The order of levels in a well with an algebraic tail in two dimensions

(a) A particle in two dimensions has H = −∇² + V with V = −60/(1 + r²) − 1/(1 + r²)² (ħ²/2m = 1). Let E(n, ℓ) be the level with n radial nodes and angular momentum ℓ ≥ 0. Place E(1, 0) among the nodeless levels E(0, ℓ).
(b) Place E(1, 1) among the nodeless levels E(0, ℓ). The rest is as in (a).

Bounds are rounded outwards (lower ones down, upper ones up). Percentages come from the rounded numbers as printed.

(a) Sector ℓ = 0. Here ∇²ψ = ψ″ + ψ′/r, with weight r. Put y = 1/(1 + r²) ∈ (0, 1], so that y′ = −2ry², r² = 1/y − 1 and V = −60y − y². Let ξ = P exp(−∫W dr) have one node. States that vanish at ξ's node form a subspace of codimension one, on which Barta's argument works on each side, so E(1, 0) ≥ inf U with U = Hξ/ξ = V + div W − W² + (2WP′ − ∇²P)/P and div W = W′ + W/r. W is chosen to cancel the pole, and primes mean d/dr. Take P = y − 7/8 and W = 6ry. Then
  2WP′ − ∇²P = 32y³ − 28y² = 32y²(y − 7/8)
  V + div W − W² = 47y² − 96y
  U = 79y² − 96y
  U + 175/6 = 175/6 − 96y + 79y² = 79(y − 48/79)² + 1/474 ≥ 0
so E(1, 0) ≥ −175/6 > −29.17.

Take φ = y³ and the orthogonal χ = (y − 5/6)φ. Matrix elements are taken as (g, Hh) = ∫(g′h′ + Vgh). Averaging over the normalized φ², ⟨yⁿ⁺¹⟩/⟨yⁿ⟩ = (n + 5)/(n + 6), so ⟨y⟩ = 5/6, ⟨y²⟩ = 5/7, ⟨y³⟩ = 5/8 and ⟨y⁴⟩ = 5/9. Then
  (φ, Hφ) = ⟨−24y − 37y²⟩ = −20 − 185/7 = −325/7
  (φ, Hχ) = ⟨20y + 113y²/6 − 49y³⟩ = 50/3 + 565/42 − 245/8 = −85/168
  (χ, Hχ) = ⟨−50y/3 − 205y²/36 + 257y³/3 − 65y⁴⟩ = −125/9 − 1025/252 + 1285/24 − 325/9 = −265/504
  ‖χ‖² = ⟨25/36 − 5y/3 + y²⟩ = 25/36 − 25/18 + 5/7 = 5/252
The Ritz values solve (E + 325/7)(E + 53/2) = 1445/112, so E(0, 0) ≤ −1021/28 − √((279/28)² + 1445/112) < −47.05 and E(1, 0) ≤ −1021/28 + √((279/28)² + 1445/112) < −25.87.

Sector ℓ = 1, where ψ = rf(r) times a harmonic and the weight is r³. The state f = y^a has ⟨yⁿ⁺¹⟩/⟨yⁿ⟩ = (2a + n − 2)/(2a + n), and kinetic energy 8a(a − 1)/(2a + 1). So ⟨H⟩ = 8a(a − 1)/(2a + 1) − 60(a − 1)/a − (a − 1)(2a − 1)/(a(2a + 1)), which has a minimum near a = 3.99, and a = 4 gives E(0, 1) ≤ 32/3 − 45 − 7/12 = −419/12 < −34.91.

Sector ℓ = 2, where ψ = r²f(r) times a harmonic and the weight is r⁵. Here H ≥ inf U with U = V + div W − W² and div W = W′ + 5W/r. For W = r(9y − 3y²),
  div W = 36y + 12y² − 12y³ and W² = 81y − 135y² + 63y³ − 9y⁴
  U = −105y + 146y² − 75y³ + 9y⁴
  U + 409/16 = 409/16 − 105y + 146y² − 75y³ + 9y⁴ = (y − 2/3)²(1 − y)(54 − 9y) + 4(y − 5/8)² ≥ 0
so E(0, 2) ≥ −409/16 > −25.57.

So E(0, 1) < E(1, 0) < E(0, 2), with −29.17 ≤ E(1, 0) ≤ −25.87, a width of 16% of its numerical height above E(0, 0). Numerically (uncertified), E(1, 0) ≈ −26.250, E(0, 0) ≈ −47.106, E(0, 1) ≈ −35.055 and E(0, 2) ≈ −24.832.

(b) Sector ℓ = 1. Writing ψ = re^(iθ)f(r) makes f a radial function in 4 dimensions, with ∇²f = f″ + 3f′/r and weight r³. Put y = 1/(1 + r²) ∈ (0, 1], so that y′ = −2ry², r² = 1/y − 1 and V = −60y − y². States that vanish at ξ's node form a subspace of codimension one, on which Barta's argument works on each side, so E(1, 1) ≥ inf U with U = Hξ/ξ = V + div W − W² + (2WP′ − ∇²P)/P and div W = W′ + 3W/r. Take P = y − 3/4 and W = 6ry. Then
  2WP′ − ∇²P = 32y³ − 24y² = 32y²(y − 3/4)
  V + div W − W² = 47y² − 84y
  U = 79y² − 84y
  U + 67/3 = 67/3 − 84y + 79y² = 79(y − 42/79)² + 1/237 ≥ 0
so E(1, 1) ≥ −67/3 > −22.334.

Take φ = y³ and the orthogonal χ = (y − 2/3)φ. Averaging over the normalized φ², ⟨yⁿ⁺¹⟩/⟨yⁿ⟩ = (n + 4)/(n + 6), so ⟨y⟩ = 2/3, ⟨y²⟩ = 10/21, ⟨y³⟩ = 5/14 and ⟨y⁴⟩ = 5/18. Then
  (φ, Hφ) = ⟨−24y − 37y²⟩ = −16 − 370/21 = −706/21
  (φ, Hχ) = ⟨16y + 38y²/3 − 49y³⟩ = 32/3 + 380/63 − 35/2 = −101/126
  (χ, Hχ) = ⟨−32y/3 − 4y²/9 + 208y³/3 − 65y⁴⟩ = −64/9 − 40/189 + 520/21 − 325/18 = −233/378
  ‖χ‖² = ⟨4/9 − 4y/3 + y²⟩ = 4/9 − 8/9 + 10/21 = 2/63
The Ritz values solve (E + 706/21)(E + 233/12) = 10201/504, so E(0, 1) ≤ −1485/56 − √((1193/168)² + 10201/504) < −34.924 and E(1, 1) ≤ −1485/56 + √((1193/168)² + 10201/504) < −18.111.

Sector ℓ = 2, where ψ = r²f(r) times a harmonic and the weight is r⁵. The state f = y^a has ⟨yⁿ⁺¹⟩/⟨yⁿ⟩ = (2a + n − 3)/(2a + n), and kinetic energy 6a(2a − 3)/(2a + 1). So ⟨H⟩ = 6a(2a − 3)/(2a + 1) − 30(2a − 3)/a − (a − 1)(2a − 3)/(a(2a + 1)), which has a minimum near a = 4.01, and a = 4 gives E(0, 2) ≤ 40/3 − 75/2 − 5/12 = −295/12 < −24.583.

Sector ℓ = 3, where ψ = r³f(r) times a harmonic and the weight is r⁷. Here H ≥ inf U with U = V + div W − W² and div W = W′ + 7W/r. For W = 15ry/2,
  div W = 45y + 15y² and W² = 225y/4 − 225y²/4
  U = 281y²/4 − 285y/4
  U + 271/15 = 271/15 − 285y/4 + 281y²/4 = (281/4)(y − 285/562)² + 41/67440 ≥ 0
so E(0, 3) ≥ −271/15 > −18.067.

So E(0, 2) < E(1, 1) < E(0, 3), with −22.334 ≤ E(1, 1) ≤ −18.111, a width of 26% of its numerical height above E(0, 1). Numerically (uncertified), E(1, 1) ≈ −18.8123, E(0, 1) ≈ −35.0546, E(0, 2) ≈ −24.8319 and E(0, 3) ≈ −16.4204.